Casimir bounds for spins 3/2 on a polyhedron of 6 triangles and 6 quadrilaterals

All 11 sites have spin s = 3/2. H = Σ J Sᵢ·Sⱼ over 21 bonds:
J = 3 on 1–2, 2–3, 2–7, 3–5, 4–11, 5–9, 7–8, 8–9, 9–10
J = 2 on 1–4, 1–11, 3–4, 3–6, 4–5, 4–10, 5–6, 6–7, 6–8, 7–11, 8–11, 10–11
Bound E₀, the lowest of its 4,194,304 energies, by splitting H into solvable pieces.

Bounds are rounded outwards (lower ones down, upper ones up). Gaps, the slack and its shares come from the printed numbers.

If H is a sum of pieces, E₀ is at least the sum of their lowest eigenvalues. S(A) sums the spins on the sites A, so S(A)² = Σ s(s+1) + 2Σ Sᵢ·Sⱼ. Two such spins of sizes a and b, coupled to c (written a ⊗ b → c), have S(A)·S(B) = [c(c+1) − a(a+1) − b(b+1)]/2. Images are under the 4 symmetries generated by (1 10)(2 9)(3 5)(7 8) and (3 7)(4 11)(5 8).

Minimizing each bond, E₀ ≥ −9×3×(3/2)×(3/2 + 1) − 12×2×(3/2)×(3/2 + 1) = −191.25. That would need S₄·S(1,3,5,10,11) = −5×3.75 = −18.75, below its minimum −12.75.

A star is a site with some of its neighbours. A linear program shares the couplings among stars:
  1.5 S₃·S(2,4,5,6) ≥ −1.5×(3/2)×(6 + 1) = −15.75; likewise S₅·S(3,4,6,9), S₇·S(2,6,8,11) and S₈·S(6,7,9,11)
  0.25 S₄·S(1,3,5,11) ≥ −0.25×(3/2)×(6 + 1) = −2.625; likewise S₄·S(3,5,10,11), S₁₁·S(1,4,7,8) and S₁₁·S(4,7,8,10)
  0.5 S₆·S(3,5,7,8) ≥ −0.5×(3/2)×(6 + 1) = −5.25
  1.5 S₂·S(1,3,7) ≥ −1.5×(3/2)×(9/2 + 1) = −12.375; likewise S₉·S(5,8,10)
  S₄·S(1,10,11) ≥ −(3/2)×(9/2 + 1) = −8.25; likewise S₁₁·S(1,4,10)
  0.75 S₁·S(2,4) ≥ −0.75×(3/2)×(3 + 1) = −4.5; likewise S₁·S(2,11), S₁₀·S(4,9) and S₁₀·S(9,11)
Pairs in several pieces get their full J: 1.5 + 2×0.75 = 3 on 1–2; 1 + 0.75 + 0.25 = 2 on 1–4; 2×1.5 = 3 on 2–3, 3–5; 1.5 + 2×0.25 = 2 on 3–4; 1.5 + 0.5 = 2 on 3–6; 2×1 + 4×0.25 = 3 on 4–11 (and pairs equivalent by symmetry). So E₀ ≥ −4×15.75 − 4×2.625 − 5.25 − 2×12.375 − 2×8.25 − 4×4.5 = −138. No weights do better: ⟨Sᵢ·Sⱼ⟩ = −3.75 on 1–2, 4–11, 9–10; −2.25 on 1–4, 1–11, 2–3, 2–7, 3–4, 4–5, 4–10, 5–9, 7–11, 8–9, 8–11, 10–11; −3.375 on 3–5, 7–8; −2.625 on 3–6, 5–6, 6–7, 6–8 obeys all such inequalities at this energy. But it makes S(3,5,6)² = 11.25 + 2×(−3.375 − 2×2.625) = −6, below its minimum 0.75.

Adding triangles:
  0.5 S₄·S(1,3,5,10) ≥ −0.5×(3/2)×(6 + 1) = −5.25; likewise S₁₁·S(1,7,8,10)
  0.5 S₆·S(3,5,7,8) ≥ −0.5×(3/2)×(6 + 1) = −5.25
  3 S₂·S(1,3,7) ≥ −3×(3/2)×(9/2 + 1) = −24.75; likewise S₉·S(5,8,10)
  0.75 S(1,4,11)² ≥ 0.75×(1/2)×(3/2) = 0.5625; likewise S(4,10,11)²
  0.75 S(3,4,5)² ≥ 0.75×(1/2)×(3/2) = 0.5625; likewise S(7,8,11)²
  0.75 S(3,5,6)² ≥ 0.75×(1/2)×(3/2) = 0.5625; likewise S(6,7,8)²
Pairs in several pieces get their full J: 1.5 + 0.5 = 2 on 1–4, 3–4, 3–6; 2×1.5 = 3 on 3–5, 4–11 (and pairs equivalent by symmetry). Subtract the squares' s(s+1) terms, 13.5×3.75 = 50.625. So E₀ ≥ −2×5.25 − 5.25 − 2×24.75 + 2×0.5625 + 2×0.5625 + 2×0.5625 − 50.625 = −112.5. Bicliques such as S(1,3)·S(2,4) gain nothing.

S(A)², S(B)² and S(A)·S(B) commute, so mixed pieces are solvable too, bonded or not:
  2 S(1,10)·S(4,11) + 1.5 S(4,11)² is least at 3 ⊗ 2 → 1: 2×(−8) + 1.5×6 = −7
  3 S₂·S(1,3,7) ≥ −3×(3/2)×(9/2 + 1) = −24.75; likewise S₉·S(5,8,10)
  2 S(3,5)·S(4,6) + 1.5 S(3,5)² is least at 2 ⊗ 3 → 1: 2×(−8) + 1.5×6 = −7 [2 images]
Subtract the squares' s(s+1) terms, 9×3.75 = 33.75. So E₀ ≥ −7 − 2×24.75 − 2×7 − 33.75 = −104.25.

Any state's mean energy bounds E₀ from above. A collinear state with 2, 4, 6, 9, 11 down frustrates 3–5, 4–11, 7–8 and gives −6×6.75 − 12×4.5 + 3×6.75 = −74.25. In a coupled state Sᵢ acts as gᵢS(A) (projection theorem), with g = 1 at first. Joining A to B adds the energy K times the product S(A)·S(B), where K = Σ J gᵢgⱼ over the bonds between them:
  Align S(1,3,7) to 9/2: g = 1/3.
  Align S(4,6,11) to 9/2: g = 1/3, inner bonds 3×2.25 = 6.75.
  Align S(5,8,10) to 9/2: g = 1/3.
  S(1,3,7) with S₂, 9/2 ⊗ 3/2 → 3: product (12 − 24.75 − 3.75)/2 = −8.25, K = 3×3×(1/3) = 3, energy −24.75; g scales by (24.75 − 8.25)/12 = 11/8 and −3/8.
  S(5,8,10) with S₉, 9/2 ⊗ 3/2 → 3: product (12 − 24.75 − 3.75)/2 = −8.25, K = 3×3×(1/3) = 3, energy −24.75; g scales by (24.75 − 8.25)/12 = 11/8 and −3/8.
  S(1,2,3,7) with S(5,8,9,10), 3 ⊗ 3 → 6: product (42 − 12 − 12)/2 = 9, K = 2×3×(11/24)×(11/24) = 121/96, energy 363/32; g scales by 1/2 and 1/2.
  S(1,2,3,5,7,8,9,10) with S(4,6,11), 6 ⊗ 9/2 → 3/2: product (3.75 − 42 − 24.75)/2 = −31.5, K = 12×2×(11/48)×(1/3) = 11/6, energy −57.75.
So E₀ ≤ 6.75 − 2×24.75 + 363/32 − 57.75 = −2853/32, with S = 3/2.

method | certified E₀ | relative gap to −93.105
21 bonds | ≥ −191.250 | 105%
+ 123 stars | ≥ −138.000 | 48%
+ 6 triangles | ≥ −112.500 | 21%
+ 9 bicliques | ≥ −112.500 | 21%
5 pieces as above | ≥ −104.250 | 12%
best mixed pieces found on pairs, ≤ 6 connected sites, stars or bicliques (0.2 s) | ≥ −102.724 | 10%
SDP, ⟨O†O⟩ ≥ 0 for O linear in the spins (20 moments, <0.1 s) | ≥ −125.900 | 35%
SDP, O quadratic (456 moments, 0.4 s) | ≥ −94.669 | 1.7%
collinear | ≤ −74.250 | 20%
coupled | ≤ −89.156 | 4.2%
matrix-product state (80 multiplets kept, S = 1/2, 1 s) | ≤ −93.105 | 0

Uncertified ⟨Sᵢ·Sⱼ⟩, averaged over images, in the matrix-product state (coupled state in brackets): −2.56 (−2.75) on 1–2, −2.49 (−2.41) on 1–4, −2.69 (−2.75) on 2–3, −2.04 (−2.41) on 3–4, 0.15 (1.89) on 3–5, −1.99 (−2.41) on 3–6, 1.96 (2.25) on 4–11. The last split's slack, −93.105 + 104.25 = 11.145, divides among its pieces by how far their means in that state (from unrounded correlations) exceed their minima:
piece | mean | minimum | share with images
2 S(3,5)·S(4,6) + 1.5 S(3,5)² | −4.43 | −7 | 46%
2 S(1,10)·S(4,11) + 1.5 S(4,11)² | −2.8 | −7 | 38%
3 S₂·S(1,3,7) | −23.83 | −24.75 | 17%
Rounding makes the shares total 101%.